Five spins coupled to two boson modes

X and Z are Pauli matrices, a string is a product of them, and a₁ and a₂ annihilate bosons. Enclose the lowest eigenvalue E₀ of
  (a) H = −Z₄Z₅ − 3X₁ − 4X₂ − 2X₃ − 4X₄ − X₅ + a₁†a₁ + (a₁ + a₁†)(Z₁ + Z₂ + 2Z₃ + 2Z₅) + 2a₂†a₂ + (a₂ + a₂†)(Z₁ − Z₃)
  (b) H = −2Z₄Z₅ − X₁ − 3X₂ − 2X₃ − 4X₄ − 2X₅ + a₁†a₁ + (a₁ + a₁†)(Z₁ + Z₂ + Z₃ + 2Z₅) + 2a₂†a₂ + (a₂ + a₂†)(Z₁ − Z₃)
  (c) H = −2Z₄Z₅ − 2X₁ − 3X₂ − X₃ − 3X₄ − 2X₅ + 2a₁†a₁ + (a₁ + a₁†)(Z₁ + 2Z₂ + Z₃ + 2Z₅) + 4a₂†a₂ + (a₂ + a₂†)(Z₁ + 2Z₃)

Bounds are rounded outwards (lower ones down, upper ones up). Percentages come from the rounded numbers as printed.

(a) A mode of frequency ω that couples to a spin operator Q has ωa†a + (a + a†)Q = ω(a + Q/ω)†(a + Q/ω) − Q²/ω. The first term is nonnegative, and is dropped. Here Q²/ω is
  (Z₁ + Z₂ + 2Z₃ + 2Z₅)²/1 = 10 + 2Z₁Z₂ + 4Z₁Z₃ + 4Z₁Z₅ + 4Z₂Z₃ + 4Z₂Z₅ + 8Z₃Z₅, for a₁
  (Z₁ − Z₃)²/2 = 1 − Z₁Z₃, for a₂
so H ≥ −11 + K, with K = −Z₄Z₅ − 3X₁ − 4X₂ − 2X₃ − 4X₄ − X₅ − 2Z₁Z₂ − 3Z₁Z₃ − 4Z₁Z₅ − 4Z₂Z₃ − 4Z₂Z₅ − 8Z₃Z₅. On any set of mutually anticommuting strings P, Σ⟨P⟩² ≤ 1, because the operator Σ⟨P⟩P has the mean Σ⟨P⟩² and squares to that same number. These inequalities can be added with weights. The weighted sets
  2 × {X₂, Z₁Z₂}
  3 × {X₁, Z₁Z₃}
  4 × {X₂, Z₂Z₃}
  4 × {X₁, Z₁Z₅}
  4 × {X₂, Z₂Z₅}
  5 × {X₃, Z₃Z₅}
  3 × {X₅, Z₃Z₅}
  4 × {Z₄Z₅, X₄}
add up to 4⟨Z₄Z₅⟩² + 7⟨X₁⟩² + 10⟨X₂⟩² + 5⟨X₃⟩² + 4⟨X₄⟩² + 3⟨X₅⟩² + 2⟨Z₁Z₂⟩² + 3⟨Z₁Z₃⟩² + 4⟨Z₁Z₅⟩² + 4⟨Z₂Z₃⟩² + 4⟨Z₂Z₅⟩² + 8⟨Z₃Z₅⟩² ≤ 29. By Cauchy–Schwarz, with each squared coupling divided by its coefficient in that sum,
  ⟨K⟩² ≤ 29·(1/4 + 9/7 + 16/10 + 4/5 + 16/4 + 1/3 + 4/2 + 9/3 + 16/4 + 16/4 + 16/4 + 64/8) = 405217/420,
so E₀ ≥ −42.0613.

For an upper bound, give the spins (⟨Z⟩, ⟨X⟩) = (0.96, 0.28), (0.96, 0.28), (1, 0), (0.28, 0.96), (1, 0), so that ⟨Q⟩ is 5.92 for a₁ and −0.04 for a₂. A coherent state with a = −⟨Q⟩/ω adds −⟨Q⟩²/ω, and ⟨H⟩ = −0.28 − 3·0.28 − 4·0.28 − 4·0.96 − 35.0464 − 0.5·0.0016 = −41.1272.

Hence −42.0613 ≤ E₀ ≤ −41.1272, a gap of 2.3% of the trial energy's depth below the mean over all spin states with no bosons (at 0).

(b) Here Q²/ω is
  (Z₁ + Z₂ + Z₃ + 2Z₅)²/1 = 7 + 2Z₁Z₂ + 2Z₁Z₃ + 4Z₁Z₅ + 2Z₂Z₃ + 4Z₂Z₅ + 4Z₃Z₅, for a₁
  (Z₁ − Z₃)²/2 = 1 − Z₁Z₃, for a₂
so H ≥ −8 + K, with K = −2Z₄Z₅ − X₁ − 3X₂ − 2X₃ − 4X₄ − 2X₅ − 2Z₁Z₂ − Z₁Z₃ − 4Z₁Z₅ − 2Z₂Z₃ − 4Z₂Z₅ − 4Z₃Z₅. The weighted sets
  2 × {X₁, Z₁Z₂}
  1 × {X₂, Z₁Z₂}
  1 × {X₁, Z₁Z₃}
  1 × {X₃, Z₁Z₃}
  3 × {X₂, Z₂Z₃}
  6 × {X₅, Z₁Z₅}
  6 × {X₂, Z₂Z₅}
  6 × {X₃, Z₃Z₅}
  6 × {Z₄Z₅, X₄}
add up to 6⟨Z₄Z₅⟩² + 3⟨X₁⟩² + 10⟨X₂⟩² + 7⟨X₃⟩² + 6⟨X₄⟩² + 6⟨X₅⟩² + 3⟨Z₁Z₂⟩² + 2⟨Z₁Z₃⟩² + 6⟨Z₁Z₅⟩² + 3⟨Z₂Z₃⟩² + 6⟨Z₂Z₅⟩² + 6⟨Z₃Z₅⟩² ≤ 32. By Cauchy–Schwarz,
  ⟨K⟩² ≤ 32·(4/6 + 1/3 + 9/10 + 4/7 + 16/6 + 4/6 + 4/3 + 1/2 + 16/6 + 4/3 + 16/6 + 16/6) = 19008/35,
so E₀ ≥ −31.3042.

For an upper bound, give the spins (⟨Z⟩, ⟨X⟩) = (1, 0), (0.96, 0.28), (0.96, 0.28), (0.6, 0.8), (1, 0), so that ⟨Q⟩ is 4.92 for a₁ and 0.04 for a₂. Then ⟨H⟩ = −2·0.6 − 3·0.28 − 2·0.28 − 4·0.8 − 24.2064 − 0.5·0.0016 = −30.0072.

Hence −31.3042 ≤ E₀ ≤ −30.0072, a gap of 4.3% of the trial energy's depth below the mean over all spin states with no bosons (at 0).

(c) Here Q²/ω is
  (Z₁ + 2Z₂ + Z₃ + 2Z₅)²/2 = 5 + 2Z₁Z₂ + Z₁Z₃ + 2Z₁Z₅ + 2Z₂Z₃ + 4Z₂Z₅ + 2Z₃Z₅, for a₁
  (Z₁ + 2Z₃)²/4 = 5/4 + Z₁Z₃, for a₂
so H ≥ −25/4 + K, with K = −2Z₄Z₅ − 2X₁ − 3X₂ − X₃ − 3X₄ − 2X₅ − 2Z₁Z₂ − 2Z₁Z₃ − 2Z₁Z₅ − 2Z₂Z₃ − 4Z₂Z₅ − 2Z₃Z₅. The weighted sets
  3 × {X₁, Z₁Z₂}
  2 × {X₁, Z₁Z₃}
  1 × {X₃, Z₁Z₃}
  3 × {X₂, Z₂Z₃}
  3 × {X₅, Z₁Z₅}
  5 × {X₂, Z₂Z₅}
  1 × {X₅, Z₂Z₅}
  2 × {X₃, Z₃Z₅}
  1 × {X₅, Z₃Z₅}
  5 × {Z₄Z₅, X₄}
add up to 5⟨Z₄Z₅⟩² + 5⟨X₁⟩² + 8⟨X₂⟩² + 3⟨X₃⟩² + 5⟨X₄⟩² + 5⟨X₅⟩² + 3⟨Z₁Z₂⟩² + 3⟨Z₁Z₃⟩² + 3⟨Z₁Z₅⟩² + 3⟨Z₂Z₃⟩² + 6⟨Z₂Z₅⟩² + 3⟨Z₃Z₅⟩² ≤ 26. By Cauchy–Schwarz,
  ⟨K⟩² ≤ 26·(4/5 + 4/5 + 9/8 + 1/3 + 9/5 + 4/5 + 4/3 + 4/3 + 4/3 + 4/3 + 16/6 + 4/3) = 23387/60,
so E₀ ≥ −25.9930.

For an upper bound, give the spins (⟨Z⟩, ⟨X⟩) = (−0.96, 0.28), (−0.96, 0.28), (−1, 0), (−0.6, 0.8), (−0.96, 0.28), so that ⟨Q⟩ is −5.8 for a₁ and −2.96 for a₂. Then ⟨H⟩ = −2·(−0.6)·(−0.96) − 2·0.28 − 3·0.28 − 3·0.8 − 2·0.28 − 0.5·33.64 − 0.25·8.7616 = −24.5224.

Hence −25.9930 ≤ E₀ ≤ −24.5224, a gap of 6.0% of the trial energy's depth below the mean over all spin states with no bosons (at 0).